Extinction rate of a population with infection, one-way infection, death by isolation and triplet annihilation

Each site of an infinite chain is empty (0) or holds a particle (1). Strings of adjacent sites change as follows:
1 → 0 at rate 1
10 → 11 and 01 → 11 at rate 0.25 each
10 → 11 at rate 1
010 → 000 at rate 1
111 → 000 at rate 2
Bound the gap α above the empty state: the supremum of the rates at which the mean particle number decays exponentially from every finite start.

Bounds are rounded outwards (lower ones down, upper ones up). Percentages come from the printed bounds.

Let [w] count the occurrences of a pattern w, with * for any site, and let a prime denote the expected rate of change. Empty sites can be eliminated, as in [10] = [1] − [11]. Then
[1]′ = −0.5[1] + 0.5[11] − 7[111]
[11]′ = 1.5[1] − 3.5[11] + 1.5[1*1] − 5.5[111] − 4[1111]
[1*1]′ = 1.5[11] − 4[1*1] − 1.5[111] + 1.5[1**1] + 0.75[1*11] − 0.25[11*1] − 6[1111] − 2[1*111] − 2[111*1]
[111]′ = 1.5[11] + 1.5[1*1] − 8[111] + 1.25[1*11] + 0.25[11*1] − 5.5[1111] − 4[11111]

Lower bounds. These equations need not close. It is enough to find a combination F, at least a multiple of the particle number, with F′ ≤ −γF in every finite configuration; then α ≥ γ.
- F = [1] has F′ = −0.5[1] + 0.5[11] − 7[111]. On the configurations 1, 11, 101, 111, 1001, 1011, 1101, 1111, −F′/F is 0.50, 0.25, 0.50, 2.50, 0.50, 0.33, 0.33, 3.63. In general −F′ − 0.25F = 0.25[010] + 6.75[111] ≥ 0, so α ≥ 0.25.
- F = 50[1] − 4[11] − 8[1*1] − 15[111] = 23[1] + 19[01] + 8[001] + 23[011] has F′ = −31[1] + 4.5[11] + 3.5[1*1] − 196[111] − 12[1**1] − 24.75[1*11] − 1.75[11*1] + 146.5[1111] + 16[1*111] + 16[111*1] + 60[11111]. On the configurations 1, 11, 101, 111, 1001, 1011, 1101, 1111, −F′/F is 0.62, 0.60, 0.64, 2.32, 0.74, 0.88, 0.72, 2.73. In general −F′ − 0.59F = 0.43[1] + 2.29[101] + 5[111] + 1.07[0010] + 181.75[0111] + 12[1001] + 35.68[1011] + 16[00111] + 13.75[01101] + 92[01111] + 2.25[11100] ≥ 0, so α ≥ 0.59.

Upper bounds. Ending the process once its particles span more than 3 sites only speeds the decay. The shapes 1, 11, 101, 111 then have the generator G = [[−3.5,1.5,0,0], [2,−3.5,0,1.5], [4,0,−7,1.5], [0,2,1,−6.5]]. The vector f = (7, 10, 6, 5) has −Gf = (9.5, 13.5, 6.5, 6.5) ≤ 1.36f, so α ≤ 1.36. Widths 2, 4, 6, 9, 12 with f optimized give 1.77, 1.16, 1.066, 1.0487, 1.04725 (the last in 4 s).

An F with F′ ≥ −γF likewise gives α ≤ γ. Linear programs over the patterns up to each length, verified in integers, give:
length | α ≥ | α ≤ | seconds
1 | 0.250 | 7.00 | 0.2
2 | 0.250 | 2.50 | 0.2
3 | 0.609 | 2.04 | 0.2
4 | 1.013 | 1.34 | 0.3
5 | 1.0396 | 1.16 | 0.4
6 | 1.0455 | 1.085 | 0.7
8 | 1.04707 | 1.0529 | 11

So 1.04707 ≤ α ≤ 1.04725, a width of 0.017% of the upper bound. Counts of single sites reach 24% of the upper bound.